Stretching zero-point energy of 2-silylpyrrole

Consider the 7 bonds to hydrogen of 2-silylpyrrole (SMILES [SiH3]c1ccc[nH]1), leaving out all other motion: 1 and 2 are Si–H (1.493 Å, a = 1.47 Å⁻¹); 3 is Si–H (1.496 Å, a = 1.47 Å⁻¹); 4 is N–H (1.012 Å, a = 2.13 Å⁻¹); 5 is C–H (1.088 Å, a = 1.9 Å⁻¹); 6 is C–H (1.089 Å, a = 1.9 Å⁻¹); 7 is C–H (1.089 Å, a = 1.9 Å⁻¹). With Δrᵢ a bond's extension and aᵢ its Morse parameter, let xᵢ = aᵢΔrᵢ ∈ ℝ, pᵢ = −i∂/∂xᵢ and yᵢ = 1 − exp(−xᵢ). Wilson's kinetic matrix and B3LYP/def2-SVP force constants, rounded and without couplings under 0.4%, give symmetric matrices g and f. In cm⁻¹, H = p·gp + y·fy, with

p·gp = 37.4(p₁² + p₂² + p₃²) + 81.3p₄² + 65.5(p₅² + p₆² + p₇²) − 0.79p₁p₂ − 0.83(p₁p₃ + p₂p₃),
y·fy = 32900(y₁² + y₂²) + 32600y₃² + 41100y₄² + 40500y₅² + 40300y₆² + 40000y₇² + 910y₁y₂ + 690(y₁y₃ + y₂y₃).

Bound its lowest eigenvalue E. All claims are about this model, not about experiment.

Bounds, including any figure marked "at least", are rounded outwards (lower ones down, upper ones up); within lower bounds, ε and d·η/2 are rounded up, and the bonds' energies down. The percentages below come from the printed numbers.

Uncoupled, each bond would be a Morse oscillator with energy √(gᵢᵢfᵢᵢ) − gᵢᵢ/4, in all 2·1099.9110 + 1094.8420 + 1807.6329 + 1612.3515 + 1608.3250 + 1602.2664 = 9925.2398. Since |2gᵢⱼpᵢpⱼ| ≤ ε(gᵢᵢpᵢ² + gⱼⱼpⱼ²) for ε = |gᵢⱼ|/√(gᵢᵢgⱼⱼ), and likewise for f, paying for the cross terms leaves the shares (0.977, 0.977, 0.976, 1, 1, 1, 1) of the gᵢᵢ and (0.975, 0.975, 0.978, 1, 1, 1, 1) of the fᵢᵢ. So E ≥ 2·1073.5 + 1069.66 + 1807.63 + 1612.35 + 1608.32 + 1602.26 = 9847.22, and with one quantum in bond 3 the next level is at least 11931.81.

Completing a square with any vector field F(x) gives p·gp ≥ div F − F·g⁻¹F. Take F = N(y − η) for a matrix N with diagonal d, so that div F = Σdᵢ(1 − yᵢ), and put η = f⁻¹d/2. What remains is a quadratic form, and

E ≥ tr N − d·η/2 whenever f − Nᵀg⁻¹N ⪰ 0.

For N = diag(1107.3, 1107.3, 1103.9, 1827.9, 1628.7, 1624.6, 1618.6) that matrix has the pivots 108, 7.56, 4.74, 2.60, 1.32, 4.96, 2.05, and E ≥ 10018.3 − 96.79. The choice N = √(gf) makes the matrix vanish. Its trace is half the sum of the harmonic frequencies 2208.0, 2214.7, 2221.8, 3237.3, 3249.4, 3257.5, 3655.9, which before their rounding is at least 10022.3159. It has d = (1109.11, 1109.11, 1104.06, 1827.96, 1628.73, 1624.70, 1618.64) and η = (0.0165, 0.0165, 0.0166, 0.0222, 0.0201, 0.0202, 0.0202), whose unrounded values give d·η/2 ≤ 96.8554.

From above, take the product of exp(−bᵢ(1 − mᵢ)xᵢ + bᵢyᵢ), with b = (29.66, 29.66, 29.52, 22.48, 24.87, 24.8, 24.71) and means ⟨y⟩ = m = (0.0165, 0.0165, 0.0166, 0.0222, 0.0201, 0.0202, 0.0202). Its energy is 4914.187 (kinetic) + 4914.784 (variances) + 96.907 (m·fm). Ritz's method multiplies it by polynomials in y. Each distance below is to the best opposite bound, 9925.463079 or 9925.463080, relative to the anharmonic correction 96.8554.

method | bound | distance | time
N diagonal | ≥ 9921.51 | 4.1% | 40 ms
N on bonds that meet (13 entries) | ≥ 9925.4605 | 0.0027% | 30 ms
N full (49 entries) | ≥ 9925.4605 | 0.0027% | 10 ms
degree 0 (1 function) | ≤ 9925.88 | 0.43% | 40 ms
degree 2 (36 functions) | ≤ 9925.4679 | 0.0050% | 40 ms
degree 4 (330 functions) | ≤ 9925.463085 | 6.2×10⁻⁶% | 60 ms
degree 6 (1716 functions) | ≤ 9925.463080 | 1.0×10⁻⁶% | 100 ms

Temple's inequality, with the variance 0.0001373 at degree 6 and the next level's bound 11931.81, gives E ≥ 9925.463079. That beats the full N. So 9925.463079 ≤ E ≤ 9925.463080 for 2-silylpyrrole, and the uncoupled value is too low by at least 0.22.

Forcing some entries of N to zero, and maximizing its trace again, shows what the 5 kinds of pair with the largest |NᵢⱼNⱼᵢ| are worth; the loss is the fall in the lower bound. Couplings are relative to the geometric mean of the diagonal, and the correlation of the y's is the Ritz state's.

pairs | bonds | in g | in f | correlation | loss
(1,2) | Si–H, Si–H | −0.011 | 0.014 | −0.012 | 3.3
(1,3) (2,3) | Si–H, Si–H | −0.011 | 0.011 | −0.011 | 1.1
(1,4) (2,4) | Si–H, N–H | 0 | 0 | 0.000 | <0.3
(1,5) (2,5) | Si–H, C–H | 0 | 0 | 0.000 | <0.3
(1,6) (2,6) | Si–H, C–H | 0 | 0 | 0.000 | <0.3

For other masses, recalculate the full N, and the Ritz value at degree 6 with b and m adapted to the new g. A deuteron on bond 1 makes g₁₁ = 19.34 and 9618.2136 ≤ E ≤ 9618.2161. A deuteron on bond 3 makes g₃₃ = 19.34 and 9619.6520 ≤ E ≤ 9619.6545. A deuteron on bond 4 makes g₄₄ = 43.39 and 9442.3937 ≤ E ≤ 9442.3962. A deuteron on bond 5 makes g₅₅ = 35.33 and 9500.4643 ≤ E ≤ 9500.4668. A deuteron on bond 6 makes g₆₆ = 35.33 and 9501.5336 ≤ E ≤ 9501.5361. A deuteron on bond 7 makes g₇₇ = 35.33 and 9503.1426 ≤ E ≤ 9503.1451. In this model deuterium therefore prefers bond 4 (N–H), by at least 58 cm⁻¹.

Gaps and ratios use the printed bounds unless stated. Intermediate decimals and uncertified values are each rounded from full precision. The final lower bound is from Temple's inequality.